A ladder of bounds on the lowest ¹A₁′, ³E′ and ¹E′ levels of BeH₃⁵⁺ (centred triangle, R = 1.25 bohr)

Two electrons move in the continuum around fixed nuclei: H(1), H(2) and H(3) form an equilateral triangle, at a distance R from Be at its centre, where R = 1.25. In atomic units Ĥ = h₁ + h₂ + 1/r₁₂, with h = −∇²/2 − 4/r_Be − 1/r_H(1) − 1/r_H(2) − 1/r_H(3). Energies omit the nuclear repulsion, 3·4/1.25 + 3·1/2.165 ≈ 10.986. The point group is D3h, with Be at (0, 0, 0), H(1) at (1.25, 0, 0), H(2) at (−0.63, 1.08, 0) and H(3) at (−0.63, −1.08, 0). In each of the sectors ¹A₁′ (totally symmetric), ³E′ (transforming like x) and ¹E′, the levels are E₀ ≤ E₁ ≤ …, with each multiplet counted once. Enclose E₀.

Bounds are rounded outwards (lower ones and ρ down, upper ones up). Percentage gaps come from the printed numbers.

The simplest bound unites the centres. With the hydrogen-like g_A = −∇²/2 − 7/r_A, h = (4/7)g_Be + (1/7)g_H(1) + (1/7)g_H(2) + (1/7)g_H(3), so dropping the repulsion and filling each g's shells gives at least −49 for singlets (1s²) and −30.625 for triplets (1s 2s). The states of h below −1.93 are counted by the eigenvalues above 1 of its Birman–Schwinger kernel. Expanding that in 1540 Sturmians, with a bound on the rest, shows that eigenvalue number 15 is at most 0.926, so there are only 14: 4×a₁′ + 3×e′ + 2×a₂″ + e″. Gaussian orbitals |i⟩ approximate those, and 3×a₁′ + 3×e′ + 2×a₂″ + e″ more, marked °, allow for correlation. Bounds on their residuals prove h ≥ Σ eᵢ|i⟩⟨i| − 1.93(1 − P), where P projects on all 27. These are the main ones used below, with their radius about the centre of charge, their mean inverse distance from each kind of centre (which shows where they sit) and their e:

orbital | √⟨r²⟩ | ⟨1/r_Be⟩ | ⟨1/r_H(1)⟩ | e
1a₁′ | 0.433 | 4.00 | 0.80 | −10.402
1e′ | 1.18 | 1.09 | 0.87 | −4.432
2a₁′ | 1.37 | 1.19 | 0.81 | −4.189
2e′ | 1.7 | 0.72 | 0.71 | −2.694
3a₁′ | 1.8 | 0.67 | 0.60 | −2.443
3e′ | 2.3 | 0.64 | 0.51 | −2.231
4a₁′ | 2.7 | 0.62 | 0.45 | −2.094
4e′° | 1.6 | 1.01 | 0.83 | −1.053

¹A₁′ has 7·8/2 (a₁′⊗a₁′) + 6·7/2 (e′⊗e′) + 4·5/2 (a₂″⊗a₂″) + 2·3/2 (e″⊗e″) = 62 configurations. ³E′ has 7·6 (a₁′⊗e′) + 6·5/2 (e′⊗e′) + 4·2 (a₂″⊗e″) + 2·1/2 (e″⊗e″) = 66 configurations. ¹E′ has 7·6 (a₁′⊗e′) + 6·7/2 (e′⊗e′) + 4·2 (a₂″⊗e″) + 2·3/2 (e″⊗e″) = 74 configurations. Without repulsion a configuration has its bare energy, the sum of its e. A state with an electron outside P is only known to lie above −10.402 − 1.93 = −12.332, a ceiling on every bound from these orbitals. Bazley's projection restores part of the repulsion: by Cauchy–Schwarz, 1/r₁₂ is at least the operator that is (Q r₁₂ Q)⁻¹ on a set Q of configurations and 0 elsewhere, so that replacement lowers every level.

Alone in Q, a configuration is lifted by 1/⟨r₁₂⟩, which is less than its true ⟨1/r₁₂⟩, while the others stay at their bare energies. The lowest few are:

sector | configuration | bare | ⟨r₁₂⟩ | bare + 1/⟨r₁₂⟩ | ⟨1/r₁₂⟩
¹A₁′ | (1a₁′)² | −10.402 − 10.402 = −20.804 | 0.5471 | −18.98 | 2.50
¹A₁′ | 1a₁′ 2a₁′ | −10.402 − 4.189 = −14.591 | 1.324 | −13.84 | 1.09
¹A₁′ | 1a₁′ 3a₁′ | −10.402 − 2.443 = −12.845 | 1.766 | −12.28 | 0.670
¹A₁′ | 1a₁′ 4a₁′ | −10.402 − 2.094 = −12.496 | 2.527 | −12.10 | 0.572
³E′ | 1a₁′ 1e′ | −10.402 − 4.432 = −14.834 | 1.205 | −14.00 | 0.979
³E′ | 1a₁′ 2e′ | −10.402 − 2.694 = −13.096 | 1.664 | −12.50 | 0.701
³E′ | 1a₁′ 3e′ | −10.402 − 2.231 = −12.633 | 2.227 | −12.18 | 0.582
³E′ | 1a₁′ 4e′° | −10.402 − 1.053 = −11.455 | 1.483 | −10.78 | 0.931
¹E′ | 1a₁′ 1e′ | −10.402 − 4.432 = −14.834 | 1.124 | −13.94 | 1.14
¹E′ | 1a₁′ 2e′ | −10.402 − 2.694 = −13.096 | 1.656 | −12.49 | 0.726
¹E′ | 1a₁′ 3e′ | −10.402 − 2.231 = −12.633 | 2.206 | −12.18 | 0.651
¹E′ | 1a₁′ 4e′° | −10.402 − 1.053 = −11.455 | 1.471 | −10.78 | 1.02

With Q made of all configurations of the lowest orbitals (16 s in all), each sector's first two levels are bounded as follows:

orbitals | size of Q in ¹A₁′ | E₀ ≥ | E₁ ≥ | size of Q in ³E′ | E₀ ≥ | E₁ ≥ | size of Q in ¹E′ | E₀ ≥ | E₁ ≥
1 | 1 | −18.977 | −14.591 | 0 | −14.834 | −13.096 | 0 | −14.834 | −13.096
3 | 2 | −18.969 | −14.591 | 1 | −14.004 | −13.096 | 2 | −13.943 | −13.096
4 | 4 | −18.901 | −13.777 | 2 | −13.996 | −13.096 | 3 | −13.943 | −13.096
5 | 5 | −18.899 | −13.775 | 2 | −13.996 | −13.096 | 3 | −13.943 | −13.096
8 | 10 | −18.896 | −13.774 | 7 | −13.991 | −12.633 | 9 | −13.934 | −12.633
14 | 20 | −18.872 | −13.739 | 17 | −13.961 | −12.489 | 21 | −13.896 | −12.482
20 | 34 | −18.864 | −13.736 | 33 | −13.958 | −12.450 | 39 | −13.885 | −12.440
27 | 62 | −18.659 | −13.632 | 66 | −13.912 | −12.443 | 74 | −13.820 | −12.435

For a normalized ψ of K symmetrized correlated Gaussians, λ = ⟨Ĥ⟩ is an upper bound and r = (Ĥ − λ)ψ is the residual. If λ < ρ ≤ E₁, then (Ĥ − E₀)(Ĥ − ρ) ≥ 0, which gives Temple's E₀ ≥ λ − ‖r‖²/(ρ − λ). Even with half its kinetic energy, h is certified to stay above −19.8. So with T the electrons' kinetic energy and any s > 0, Ĥ + c ≥ (T + s)/2 for c = 39.6 + s/2. Dividing the product by Ĥ + c discounts the residual's short wavelengths, and gives the weighted bound E₀ ≥ λ − μ(ρ + c)/(ρ − λ) for a certified μ ≥ 2⟨r|(T + s)⁻¹|r⟩. Both norms are rounded up far enough to cover the rounding of λ.

¹A₁′ has ρ = −13.632, s = 10 and c = 44.6:

K | λ | ‖r‖² | μ | Temple's bound | weighted bound | seconds
2 | −18.120 | 119 | 0.711 | −44.7 | −23.027 | 0.2
4 | −18.380 | 74.9 | 0.177 | −34.2 | −19.535 | 0.4
8 | −18.447 | 39.3 | 0.0267 | −26.61 | −18.619 | 0.8
16 | −18.4574 | 17.3 | 0.00329 | −22.05 | −18.4786 | 1.9
32 | −18.45865 | 5.64 | 0.000276 | −19.63 | −18.46043 | 4.7
64 | −18.4587577 | 2.11 | 1.52×10⁻⁵ | −18.896 | −18.4588553 | 17
128 | −18.45876265 | 1.01 | 1.14×10⁻⁶ | −18.669 | −18.45876997 | 62

In the last row ρ − λ = 4.82676265, so the weighted bound subtracts 1.14×10⁻⁶·30.968/4.82676265 ≤ 0.00000732.

³E′ has ρ = −12.443, s = 10 and c = 44.6:

K | λ | ‖r‖² | μ | Temple's bound | weighted bound | seconds
2 | −13.566 | 72.1 | 0.553 | −77.8 | −29.402 | 0.1
4 | −13.763 | 50.8 | 0.179 | −52.3 | −18.124 | 0.3
8 | −13.869 | 24.7 | 0.0454 | −31.2 | −14.893 | 0.6
16 | −13.893 | 13.2 | 0.0101 | −23.00 | −14.117 | 1.4
32 | −13.8975 | 6.22 | 0.00128 | −18.18 | −13.9258 | 4.7
64 | −13.89808 | 2.49 | 0.000115 | −15.61 | −13.90063 | 16
128 | −13.898124 | 0.972 | 1.61×10⁻⁵ | −14.567 | −13.898480 | 57

In the last row ρ − λ = 1.455124, so the weighted bound subtracts 1.61×10⁻⁵·32.157/1.455124 ≤ 0.000356.

¹E′ has ρ = −12.435, s = 10 and c = 44.6:

K | λ | ‖r‖² | μ | Temple's bound | weighted bound | seconds
2 | −13.464 | 74.0 | 0.553 | −85.4 | −30.750 | 0.1
4 | −13.670 | 51.2 | 0.179 | −55.2 | −18.332 | 0.3
8 | −13.760 | 21.9 | 0.0477 | −30.3 | −14.918 | 0.6
16 | −13.784 | 13.5 | 0.0111 | −23.8 | −14.049 | 1.5
32 | −13.7893 | 6.62 | 0.00148 | −18.68 | −13.8245 | 4.1
64 | −13.78996 | 2.63 | 0.000178 | −15.74 | −13.79419 | 15
128 | −13.790027 | 1.10 | 1.80×10⁻⁵ | −14.602 | −13.790455 | 63

In the last row ρ − λ = 1.355027, so the weighted bound subtracts 1.80×10⁻⁵·32.165/1.355027 ≤ 0.000428.

Here are the lower bounds together. In brackets is each one's gap to the best upper bound, relative to the ionization energy (the ion's ground energy, from a separate trial function, less this level's upper bound: −10.401 + 18.458 = 8.057 for ¹A₁′, −10.401 + 13.898 = 3.497 for ³E′, −10.401 + 13.790 = 3.389 for ¹E′).

method | ¹A₁′ | ³E′ | ¹E′
united centres | −49 (379%) | −30.625 (478%) | −49 (1039%)
bare | −20.804 (29%) | −14.834 (27%) | −14.834 (31%)
Bazley, one configuration | −18.977 (6.4%) | −14.004 (3.0%) | −13.945 (4.6%)
Bazley, 27 orbitals | −18.659 (2.5%) | −13.912 (0.40%) | −13.820 (0.88%)
Temple | −18.669 (2.6%) | −14.567 (19%) | −14.602 (24%)
weighted | −18.45876997 (0.000091%) | −13.898480 (0.010%) | −13.790455 (0.013%)
E₀ ∈ | [−18.45876997, −18.45876265] | [−13.898480, −13.898124] | [−13.790455, −13.790027]

³E′ − ¹A₁′ is in [4.56028265, 4.56064597], and the first row whose bound on ³E′ proves that order is "bare". ¹E′ − ¹A₁′ is in [4.66830765, 4.66874297], and the first row whose bound on ¹E′ proves that order is "bare". Adding at least 10.985 for the centres puts ¹A₁′ above −7.474, at least 6.123 above separated ground-state Be²⁺ + H⁺ + H⁺ + H⁺ (at most −(4 − 5/16)² ≤ −13.597, by a screened 1s² trial function). Adding at least 10.985 for the centres puts ³E′ above −2.914, at least 5.586 above separated ground-state Be³⁺ + H + H⁺ + H⁺ (−8 − 1/2 = −8.5). The lowest triplet is ³E′, as the same methods give ³A₁′ ≥ −13.780, ³A₂″ ≥ −13.432 and at least −12.332 in every other sector. The last trial functions have these means, which are not bounds (Σ runs over the electrons, and equivalent centres are averaged):

state | kinetic energy | r₁₂ | 1/r₁₂ | Σ1/r_Be | Σ1/r_H(1)
¹A₁′ | 13.657 | 0.619 | 2.190 | 7.374 | 1.604
³E′ | 9.942 | 1.32 | 0.890 | 4.940 | 1.657
¹E′ | 9.986 | 1.30 | 0.951 | 4.942 | 1.653